Relaxation rate of a facilitated spin chain with a softened constraint

In equilibrium the sites of an infinite chain independently hold 0 or 1, with probabilities 1/4 and 3/4. Site i is redrawn at rate 1 if at least one of the sets {i + 2}, {i − 1, i + 1}, {i − 1, i + 3} and {i + 1, i + 3} holds only 1's, and at rate 1/20 otherwise. Bound the generator's gap Δ.

All bounds are rounded outwards (lower ones down, upper ones up). The percentage width comes from the printed bounds, as does the percentage after “at least”, which is rounded down.

Minus the generator is H = Σhᵢ, where hᵢ = g(1 − average over site i), and the rate g depends on the context, which is written with a dot for that site. Comparison with independent sites gives Δ ≥ 1/20.

On 2 free sites (in parentheses) between fixed ones, the nonzero blocks of H are
0(00,01,10,11)000: [[6,−3,−3,0], [−1,4,0,−3], [−1,0,4,−3], [0,−1,−1,2]]/80, eigenvalues 0, 1/20 (×2), 1/10
0(00,01,10,11)001 (and 1 more with this spectrum): [[6,−3,−3,0], [−1,4,0,−3], [−1,0,61,−60], [0,−1,−20,21]]/80, characteristic polynomial x(20x − 1)(1600x² − 1760x + 141), eigenvalues 0, 1/20, (22 − 7√7)/40, (22 + 7√7)/40
0(00,01,10,11)010 (and 3 more with this spectrum): [[63,−60,−3,0], [−20,80,0,−60], [−1,0,61,−60], [0,−20,−20,40]]/80, characteristic polynomial x(x − 1)(80x² − 164x + 65), eigenvalues 0, (41 − √381)/40, 1, (41 + √381)/40
0(00,01,10,11)101 (and 7 more with this spectrum): [[6,−3,−3,0], [−1,4,0,−3], [−1,0,4,−3], [0,−1,−1,2]]/4, eigenvalues 0, 1 (×2), 2
1(00,01,10,11)001: [[6,−3,−3,0], [−1,61,0,−60], [−1,0,61,−60], [0,−20,−20,40]]/80, characteristic polynomial x(80x − 61)(80x² − 107x + 8), eigenvalues 0, 0.0795, 61/80, 1.26

On 3 free sites, the slowest blocks of H are
0(000,001,010,011,100,101,110,111)000: [[9,−3,−3,0,−3,0,0,0], [−1,64,0,−3,0,−60,0,0], [−1,0,7,−3,0,0,−3,0], [0,−1,−1,62,0,0,0,−60], [−1,0,0,0,7,−3,−3,0], [0,−20,0,0,−1,81,0,−60], [0,0,−1,0,−1,0,5,−3], [0,0,0,−20,0,−20,−1,41]]/80, eigenvalues 0, 1/20, 0.0866, (22 − 7√7)/40, 0.137, …
0(000,001,010,011,100,101,110,111)001: [[9,−3,−3,0,−3,0,0,0], [−1,64,0,−3,0,−60,0,0], [−1,0,64,−60,0,0,−3,0], [0,−1,−20,81,0,0,0,−60], [−1,0,0,0,7,−3,−3,0], [0,−20,0,0,−1,81,0,−60], [0,0,−1,0,−1,0,62,−60], [0,0,0,−20,0,−20,−20,60]]/80, eigenvalues 0, 0.0793, 0.124, 0.470, 0.595, …
1(000,001,010,011,100,101,110,111)000: [[9,−3,−3,0,−3,0,0,0], [−1,64,0,−3,0,−60,0,0], [−1,0,64,−3,0,0,−60,0], [0,−1,−1,62,0,0,0,−60], [−1,0,0,0,7,−3,−3,0], [0,−20,0,0,−1,81,0,−60], [0,0,−20,0,−1,0,24,−3], [0,0,0,−20,0,−20,−1,41]]/80, eigenvalues 0, 1/20, 0.0866, 0.124, 0.550, …

Upper bounds. A test function Σₓe^(ikx)uₓ gives Δ ≤ f/S, its Dirichlet form over its variance, per site. Below, [w] is 1 where the string w occurs and 0 elsewhere. For u = [0] at k = 0, f sums probability × rate × |change|² over one direction of each move that contributes: (1→0)01 9/64 × 1/4 × 1; (1→0)11 27/64 × 1/4 × 1; 0(1→0)00 3/256 × 1/80 × 1; 0(1→0)100 9/1024 × 1/80 × 1; 0(1→0)101 27/1024 × 1/4 × 1; 1(1→0)000 9/1024 × 1/80 × 1; 1(1→0)001 27/1024 × 1/4 × 1; 1(1→0)10 27/256 × 1/4 × 1. S is the Fourier sum of the covariances at all distances, and both come from unrounded values. The best few distinct bounds from each length of string, with k the best multiple of π/2 or π/3 for each u:
u | mean | covariance at distance 0, 1, … | k | S | f | Δ ≤
[0] | 1/4 | 3/16 | 0 | 3/16 | 1479/8192 | 493/512
[01] | 3/16 | 39/256, −9/256 | π | 57/256 | 1263/5120 | 421/380
[11] | 9/16 | 63/256, 27/256 | 0 | 117/256 | 0.488 | 1.07
[101] | 9/64 | 495/4096, −81/4096, 27/4096 | π | 711/4096 | 0.185 | 1.07
[111] | 27/64 | 999/4096, 567/4096, 243/4096 | 0 | 2619/4096 | 0.750 | 1.18
[0000] | 1/256 | 255/65536, 63/65536, 15/65536, 3/65536 | 0 | 417/65536 | 0.00646 | 1.02
[00000] | 1/1024 | 0.000976, 0.000243, 0.0000601, 0.0000143, … | 0 | 0.00162 | 0.00168 | 1.04
[000000] | 1/4096 | 0.000244, 0.0000610, 0.0000152, 3.76×10⁻⁶, … | 0 | 0.000406 | 0.000434 | 1.07
Optimizing u on 2, 3, 7, 9 sites (2, 4, 64, 256 parameters, 0.5 s) gives Δ ≤ 0.956, 0.934, 0.779, 0.771 at k = 0.

Lower bounds. Let εₘ be the least nonzero level of m consecutive terms with the worst fixed boundary. Terms more than 3 apart commute, so their products are ≥ 0, and ‖h‖ ≤ 1. Squaring the block and adding its translates, as Knabe did, then gives Δ ≥ (mεₘ − 3²)/(m − 3), which no length below makes positive. More flexibly, a semidefinite program makes Σᵢⱼhᵢhⱼ/(m − |i − j|) − γΣhᵢ/m + Y⊗1 − 1⊗Y ≥ 0 on the block, where Y acts on the excited states of m − 1 terms, within each class of strings that they connect. Over all translates Y cancels and only distant products are missing, so H² ≥ γH and Δ ≥ γ.
m | largest matrix | εₘ ≥ | that boundary | unknowns in Y | γ | seconds
4 | 16 | 1/20 | 0…000 | 448 | 0.255 | 0.2
5 | 32 | 1/20 | 0…000 | 1920 | 0.328 | 3
6 | 64 | 1/20 | 0…000 | 7936 | 0.401 | 98
7 | 128 | 0.049999 | 0…000 | – | not run | 0.2
8 | 256 | 0.049999 | 0…000 | – | not run | 0.7

What mattered at m = 5. Each version of that inequality is limited by a worst block state (uncertified), whose products at distance 0, 1, … add up to about the best γ, in units of its energy. With Y = 0 it has ≈0, ≈0, ≈0, ≈0, 100% of its energy on successive terms (averaged over degenerate states), whereas Y forces equal shares.
version | % of its energy in the leading contexts | products by distance | γ
Y = 0 | 1·000: 75, 0·000: 25 | 0.0500, ≈0, ≈0, ≈0, ≈0 | 0.0499
no products beyond distance 3 | 0·000: 96, 0·010: 2, 1·000: 1, the rest: 1 | 0.075, 0.067, 0.044, 0.071 | 0.256
full | 0·000: 95, 0·010: 3, 1·000: 1, the rest: 1 | 0.079, 0.066, 0.041, 0.071, 0.071 | 0.328

So 0.401 ≤ Δ ≤ 0.771, a width of 48% of the upper bound. The level ε₈ ≤ 0.050001, with ≈0, ≈0, ≈0, ≈0, ≈0, ≈0, ≈0, 100% of its energy on successive terms (averaged over its degenerate states), lies at least 87% below Δ: the ends put it inside the bulk gap.